Temple and Schur bounds for Fe₃Ni₂ as a fan of 3 triangles

Sites 1, 4, 5 are Fe³⁺ (s = 5/2); sites 2, 3 are Ni²⁺ (s = 1). H = Σ J Sᵢ·Sⱼ over 7 bonds (model values, cm⁻¹):
J = 35 on 1–5
J = 30 on 1–2, 3–4, 4–5
J = 20 on 2–5, 3–5
J = −4 on 2–3
Bound E(S), the lowest energy of total spin S, and find the ground state's spin.

Bounds are rounded outwards (lower ones down, upper ones up), and the squared elements w and the terms of Schur's sum are rounded up. Errors and differences come from the printed numbers.

With S(…) summing spins, H is H₀ = 30 S₁·S₂ + 30 S₃·S₄ + 30 S(1,2,3,4)·S₅ plus V = 5 S₁·S₅ − 4 S₂·S₃ − 10 S₂·S₅ − 10 S₃·S₅. If S(1,2), S(3,4) and S(1,2,3,4) have spins a, b and c, H₀ has Kambe's levels ε = 15 a(a+1) + 15 b(b+1) − 15 c(c+1) + 15 S(S+1) − 453.75. Piece by piece,
  5 S₁·S₅ ≥ −5×(5/2)×(5/2 + 1) = −43.75
  −4 S₂·S₃ ≥ −4×1×1 = −4
  −10 S₂·S₅ ≥ −10×1×(5/2) = −25
  −10 S₃·S₅ ≥ −10×1×(5/2) = −25
So V ≥ −43.75 − 4 − 25 − 25 = −97.75.

By Weyl, a sector's nth level is at least its nth ε − 97.75; ρ is this bound for n = 2. Its first Kambe state has ⟨H⟩ = η ≥ E, where each bond of V adds J × projection factors × the dot product of the groups it joins. V's squared elements w to other states follow from 6j symbols, and only nonzero ones are listed. Temple gives E ≥ η − Σw/(ρ − η) if η < ρ. The Schur complement gives E ≥ L if L < ρ and Σ w/(ε − 97.75 − L) ≤ η − L.

S = 1/2, 18 multiplets: (a, b, c) = (3/2, 3/2, 3) at ε = −510, (3/2, 5/2, 3) at −435, (5/2, 3/2, 3) at −435, (3/2, 3/2, 2) at −420, …
  η = −510 + 5×(7/10)×(−10) − 4×(−2/5)×(−2/5)×(9/4) − 10×(−1/5)×(−10) − 10×(−1/5)×(−10) = −586.44, and ρ = −532.75.
  To (3/2, 5/2, 3) at −435: w = (−12×4 − 25×10)²×14/5625 < 221.03
  To (5/2, 3/2, 3) at −435: w = (25×5 + 12×4 + 25×10)²×14/5625 < 445.34
  To (3/2, 3/2, 2) at −420: w = (7×5 + 2×10 − 2×10)²×7/400 < 21.438
  To (5/2, 5/2, 3) at −360: w = 4²×196/625 = 5.0176
  To (3/2, 5/2, 2) at −345: w = 10²×7/900 < 0.77778
  To (5/2, 3/2, 2) at −345: w = (5 + 10)²×7/900 = 1.75
  Temple: E ≥ −586.44 − 695.35338/53.69 ≥ −599.40.
  Schur: L = −597.12 works, as 221.03/64.37 + 445.34/64.37 + 21.438/79.37 + 5.0176/139.37 + 0.77778/154.37 + 1.75/154.37 ≤ 3.4338 + 6.9185 + 0.2702 + 0.0361 + 0.0051 + 0.0114 = 10.6751 ≤ 10.68.

S = 3/2, 33 multiplets: (a, b, c) = (3/2, 5/2, 4) at ε = −510, (5/2, 3/2, 4) at −510, (3/2, 3/2, 3) at −465, (5/2, 5/2, 4) at −435, …
  η = −510 + 5×(21/40)×(−25/2) − 4×(−2/5)×(4/35)×(15/4) − 10×(−3/20)×(−25/2) − 10×(1/14)×(−25/2), between −551.949 and −551.948. The lowest ε is degenerate, so Weyl's E ≥ −607.75 stands.

S = 5/2, 42 multiplets: (a, b, c) = (5/2, 5/2, 5) at ε = −510, (3/2, 7/2, 5) at −480, (7/2, 3/2, 5) at −480, (3/2, 5/2, 4) at −435, …
  η = −510 + 5×(31/70)×(−15) − 4×(4/35)×(4/35)×(25/4) − 10×(2/35)×(−15) − 10×(2/35)×(−15) = −51587/98, between −526.398 and −526.397, and ρ = −577.75.
  To (3/2, 7/2, 5) at −480: w = 4²×2/3 < 10.67
  To (7/2, 3/2, 5) at −480: w = 4²×2/3 < 10.67
  To (3/2, 5/2, 4) at −435: w = (5 + 10)²×77/54 < 320.9
  To (5/2, 3/2, 4) at −435: w = 10²×77/54 < 142.6
  To (5/2, 7/2, 5) at −405: w = (−8×4 + 35×10)²×3/4802 < 63.18
  To (7/2, 5/2, 5) at −405: w = (35×5 − 8×4 + 35×10)²×3/4802 < 151.9
  To (5/2, 5/2, 4) at −360: w = (31×5 − 4×10 + 4×10)²×11/7056 < 37.46
  To (7/2, 7/2, 5) at −300: w = 4²×650/7203 < 1.444
  To (5/2, 7/2, 4) at −255: w = 10²×25/2646 < 0.9449
  To (7/2, 5/2, 4) at −255: w = (5 + 10)²×25/2646 < 2.126
  Temple fails, as η ≥ ρ.
  Schur: L = −578.31 works, as 10.67/0.56 + 10.67/0.56 + 320.9/45.56 + 142.6/45.56 + 63.18/75.56 + 151.9/75.56 + 37.46/120.56 + 1.444/180.56 + 0.9449/225.56 + 2.126/225.56 ≤ 19.054 + 19.054 + 7.044 + 3.13 + 0.837 + 2.011 + 0.311 + 0.008 + 0.005 + 0.01 = 51.464 ≤ 51.912.

S = 7/2, 42 multiplets: (a, b, c) = (5/2, 7/2, 6) at ε = −480, (7/2, 5/2, 6) at −480, (5/2, 5/2, 5) at −405, (3/2, 7/2, 5) at −375, …
  η = −480 + 5×(31/84)×(−35/2) − 4×(4/35)×(2/7)×(35/4) − 10×(1/21)×(−35/2) − 10×(1/6)×(−35/2), between −475.935 and −475.934. The lowest ε is degenerate, so Weyl's E ≥ −577.75 stands.

Diagonalization certifies −592.1643 ≤ E(1/2) ≤ −592.1642. Errors from that upper end, relative to η − E ≈ −586.44 + 592.1642 = 5.7242, with Schur and Ritz keeping the lowest Kambe states exactly:
  Weyl: ≥ −607.75 (272%)
  Temple: ≥ −599.40 (126%)
  1 state: ≥ −597.12 (87%), ≤ −586.44 (100%)
  3 states: ≥ −592.45 (5.0%), ≤ −591.68 (8.5%)
  5 states: ≥ −592.203 (0.68%), ≤ −592.090 (1.3%)
  9 states: ≥ −592.1689 (0.082%), ≤ −592.153 (0.20%)
  16 states: ≥ −592.1644 (<0.01%), ≤ −592.1641 (<0.01%)
Second-order perturbation theory, −586.44 − 221.03/75 − 445.34/75 − 21.438/90 − 5.0176/150 − 0.77778/165 − 1.75/165 ≈ −595.61, is too low by 60% of η − E.

For other spins Weyl gives E(9/2) ≥ −547.75 from (7/2, 7/2, 7), E(11/2) ≥ −382.75 from (7/2, 7/2, 7), E(13/2) ≥ −187.75 from (7/2, 7/2, 7), and no less for the rest. That leaves S = 1/2 and 3/2 open. With every sector diagonalized, E(1/2) ≤ −592.1642 and any other spin has E ≥ −569.608, so 1/2 is lowest, by at least 22.5562 cm⁻¹.